Glauber dynamics of the Ising ferromagnet in a field on the square lattice

Every site of the square lattice (each site has 4 neighbours) has a spin + or −. A configuration's weight has a factor 2 per bond with equal spins and 2 per +. At rate 1 each site is redrawn given the rest. Bound the generator's least nonzero decay rate Δ, for all large periodic systems whose sides are multiples of 6 cells.

All bounds and ranges are rounded outwards (lower limits down, upper ones up). The percentage width comes from the printed bounds.

Dobrushin's bound. A one-site difference between two coupled copies heals at rate 1. It spreads to a neighbour no faster than its influence, the total variation by which it changes that neighbour's law. So Δ ≥ 1 − Σ influence. Throughout, outside neighbours are treated as independent, even if shared or adjacent, which only adds cases. A site's law, as one neighbour (the partner) changes, with one row for each value of its odds:
other neighbours | odds +:− without the partner | P(+) if the partner is +, − | influence
+++ | 16:1 | 32/33, 8/9 | 8/99
++− | 4:1 | 8/9, 2/3 | 2/9
+−− | 1:1 | 2/3, 1/3 | 1/3
−−− | 1:4 | 1/3, 1/9 | 2/9
Here 1 − (4·1/3) is −1/3, so it fails.

Pairs. Minus the generator is a sum H of projectors hₓ = 1 − (conditional average over site x), which commute unless adjacent, so H² ≥ H + Σ{h,h′} over bonds. Also {h,h′} ≥ −c(h + h′), with c the two sites' maximal correlation given the rest. The largest distinct values:
their odds without each other | joint weights | c²
1:1, 1:1 | [[2,1], [1,2]] | 3²/(3·3·3·3) = 1/9
So the largest c equals the largest influence, and this gains nothing on Dobrushin.

Clusters. A semidefinite program shares the products in H² among the bonds and the connected sets of k sites, so that each set's Σb{h,h′} + Σah is ≥ 0 for every boundary. Then Δ ≥ 1 − Σa, summed over the sets that contain a site.
k | shapes | boundary cases | Δ ≥ (each a constant) | Δ ≥ (each a depends on the neighbours) | unknowns in the latter | seconds
2 | 1 | 10 | fails (≈ −0.33) | fails (≈ −0.093) | 8 | 0.01
3 | 1 | 40 | fails (≈ −0.21) | fails (≈ −0.032) | 27 | 0.07
4 | 3 | 149 | fails (≈ −0.14) | 0.0141 | 61 | 1
5 | 4 | 663 | fails (≈ −0.12) | 0.0696 | 153 | 31
Without the positive products of non-neighbours, k = 5 gives none.

Upper bound. Δ ≤ ⟨H²⟩/⟨H⟩ for any test function. Take Σεₓuₓ, with u = 1, −1 on +, − and ε of one sign. With dₓ = hₓuₓ, the ratio is 1 + 2Σ_bonds Re(ε*ε′)⟨dd′⟩/Σ_sites |ε|²⟨d²⟩. Each average lies between its extremes over all boundary conditions of a surrounding patch:
patch | ⟨d²⟩ | ⟨dd′⟩ | Δ ≤
8 sites (0.01 s) | 0.163 to 0.653 | −0.178 to −0.016 | 0.902
10 sites (0.01 s) | 0.166 to 0.618 | −0.161 to −0.016 | 0.897
14 sites (0.02 s) | 0.17 to 0.56 | −0.129 to −0.017 | 0.879
20 sites (0.3 s) | 0.173 to 0.383 | −0.0869 to −0.0183 | 0.809
Per cell, the last is 1 + (−4·0.0183)/(0.383). So 0.0696 ≤ Δ ≤ 0.809, a width of 91% of the upper bound.